Three lower bounds compared for a three-term power-law potential in three dimensions

(a) A particle in three dimensions has H = −∇² + V with V = r²/2 + r/2 − 16/r (ħ²/2m = 1). E₀ is its lowest energy. Bound E₀ by a solvable potential, by a factorization and by Temple's inequality.
(b) E₀ is its lowest energy with angular momentum ℓ = 2. The rest is as in (a).

Bounds are rounded outwards (lower ones down, upper ones up), and energy variances are rounded up. Gaps, percentages and ratios of misses come from the rounded numbers as printed.

(a) The ground state has no node, so work among radial states. Here ∇²ψ = ψ″ + 2ψ′/r, with weight r².

The isotonic potential V₀ = 9r²/25 − 6/(25r²) has levels eₙ = (3/5)(4n + 11/5). Since
  r²(V − V₀ + 800/3) = 7r⁴/50 + r³/2 + 800r²/3 − 16r + 6/25 = (800/3)(r − 3/100)² + 7r⁴/50 + r³/2 ≥ 0
min–max gives E₀ ≥ 33/25 − 800/3 = −19901/75.

For real W(r), integrating ‖ψ′ + Wψ‖² by parts gives H = A†A + U, with A = d/dr + W and U = V + div W − W², where div W = W′ + 2W/r (it is enough to treat ψ that vanish near r = 0). As A†A ≥ 0, E₀ ≥ inf U, and a number lies under U if the difference can be written with no negative term. With W = br + a, U = (1/2 − b²)r² + (1/2 − 2ab)r + 3b − a² + (2a − 16)/r, and inf U is largest near a = 8.00 and b = 0.0429. For W = r/25 + 8,
  div W = 3/25 + 16/r and W² = r²/625 + 16r/25 + 64
  U = 623r²/1250 − 7r/50 − 1597/25
  U + 6389/100 = 623r²/1250 − 7r/50 + 1/100 = (49/100)(r − 1/7)² + 21r²/2500 ≥ 0
so E₀ ≥ −6389/100 = −63.89.

Let E₁ be the next level in this sector. The Coulomb potential V₀ = −16/r has levels eₙ = −64/(n + 1)². Since
  V − V₀ = r²/2 + r/2 ≥ 0
min–max gives E₁ ≥ −16. If E₁ ≥ ρ, then (H − E₀)(H − ρ) ≥ 0, so a state of mean energy η < ρ and variance σ² gives Temple's bounds η − σ²/(ρ − η) ≤ E₀ ≤ η.

For ψ = φ = e^(−8r), (H + 64)ψ = (r²/2 + r/2)φ. Averaging over the normalized φ², ⟨rⁿ⁺¹⟩/⟨rⁿ⟩ = (n + 3)/16, so ⟨r⟩ = 3/16, ⟨r²⟩ = 3/64, ⟨r³⟩ = 15/1024 and ⟨r⁴⟩ = 45/8192. Then
  (ψ, (H + 64)ψ) = ⟨r²/2 + r/2⟩ = 3/128 + 3/32 = 15/128
  ‖(H + 64)ψ‖² = ⟨r⁴/4 + r³/2 + r²/4⟩ = 45/32768 + 15/2048 + 3/256 = 669/32768
so η = −64 + 15/128 = −8177/128 and σ² = 669/32768 − (15/128)² = 219/32768. Thus E₀ ≥ −8177/128 − (219/32768)/(−16 + 8177/128) > −63.882953.

So −63.882953 ≤ E₀ ≤ −63.882812, a gap of 0.00022% of the kinetic energy (64.1). Numerically (uncertified) E₀ ≈ −63.8829246. On the same scale the lower bounds −265.346667, −63.890000 and −63.882953 miss it by 314%, 0.011% and under 0.0001%, and the upper by 0.00018%. Here Temple's inequality comes 0.0070754/0.0000284 ≈ 249 times closer than the factorization.

(b) Writing ψ = r²Yf(r), with Y a spherical harmonic, makes f a radial function in 7 dimensions, with ∇²f = f″ + 6f′/r and weight r⁶.

The Coulomb potential V₀ = −18/r has levels eₙ = −81/(n + 3)². Since
  r(V − V₀ − 74/25) = r³/2 + r²/2 − 74r/25 + 2 = (r − 6/5)²(r/2 + 9/20) + (5/4)(r − 26/25)² ≥ 0
min–max gives E₀ ≥ −9 + 74/25 = −151/25.

For real W(r), integrating ‖f′ + Wf‖² by parts gives H = A†A + U, with A = d/dr + W and U = V + div W − W², where div W = W′ + 6W/r (it is enough to treat f that vanish near r = 0). With W = br + a, U = (1/2 − b²)r² + (1/2 − 2ab)r + 7b − a² + (6a − 16)/r, and inf U is largest near a = 2.67 and b = 0.279. For W = 3r/10 + 8/3,
  div W = 21/10 + 16/r and W² = 9r²/100 + 8r/5 + 64/9
  U = 41r²/100 − 11r/10 − 451/90
  U + 23/4 = 41r²/100 − 11r/10 + 133/180 = (41/100)(r − 55/41)² + 2/1845 ≥ 0
so E₀ ≥ −23/4 = −5.75.

The Coulomb potential V₀ = −21/r has levels eₙ = −441/(4(n + 3)²). Since
  r(V − V₀ − 26/5) = r³/2 + r²/2 − 26r/5 + 5 = (r − 8/5)²(r/2 + 3/10) + (9/5)(r − 23/15)² ≥ 0
min–max gives E₁ ≥ −441/64 + 26/5 = −541/320 > −7/4.

For f = (1 + 7r/6)φ with φ = e^(−7r/2), (H + 6)f = (7r³/12 + 13r²/12 − 163r/24 + 31/4 − 2/r)φ. Averaging over the normalized φ², ⟨rⁿ⁺¹⟩/⟨rⁿ⟩ = (n + 7)/7, so ⟨1/r²⟩ = 49/30, ⟨1/r⟩ = 7/6, ⟨r⟩ = 1, ⟨r²⟩ = 8/7, ⟨r³⟩ = 72/49, ⟨r⁴⟩ = 720/343, ⟨r⁵⟩ = 7920/2401 and ⟨r⁶⟩ = 95040/16807. Then
  ‖f‖² = ⟨49r²/36 + 7r/3 + 1⟩ = 14/9 + 7/3 + 1 = 44/9
  (f, (H + 6)f) = ⟨49r⁴/72 + 133r³/72 − 985r²/144 + 9r/4 + 65/12 − 2/r⟩ = 10/7 + 19/7 − 985/126 + 9/4 + 65/12 − 7/3 = 209/126
  ‖(H + 6)f‖² = ⟨49r⁶/144 + 91r⁵/72 − 27r⁴/4 − 817r³/144 + 34897r²/576 − 5261r/48 + 4187/48 − 31/r + 4/r²⟩ = 660/343 + 1430/343 − 4860/343 − 817/98 + 34897/504 − 5261/48 + 4187/48 − 217/6 + 98/15 = 25289/30870
so η = −6 + (209/126)/(44/9) = −317/56 and σ² = (25289/30870)/(44/9) − (19/56)² < 0.0525. Thus E₀ ≥ −317/56 − 0.0525/(−7/4 + 317/56) > −5.6742.

So −5.6742 ≤ E₀ ≤ −5.6607, a gap of 0.15% of the kinetic energy (9.03). Numerically (uncertified) E₀ ≈ −5.66573. On the same scale the lower bounds −6.0400, −5.7500 and −5.6742 miss it by 4.1%, 0.93% and 0.094%, and the upper by 0.056%. Here Temple's inequality comes 0.08427/0.00847 ≈ 9.9 times closer than the factorization.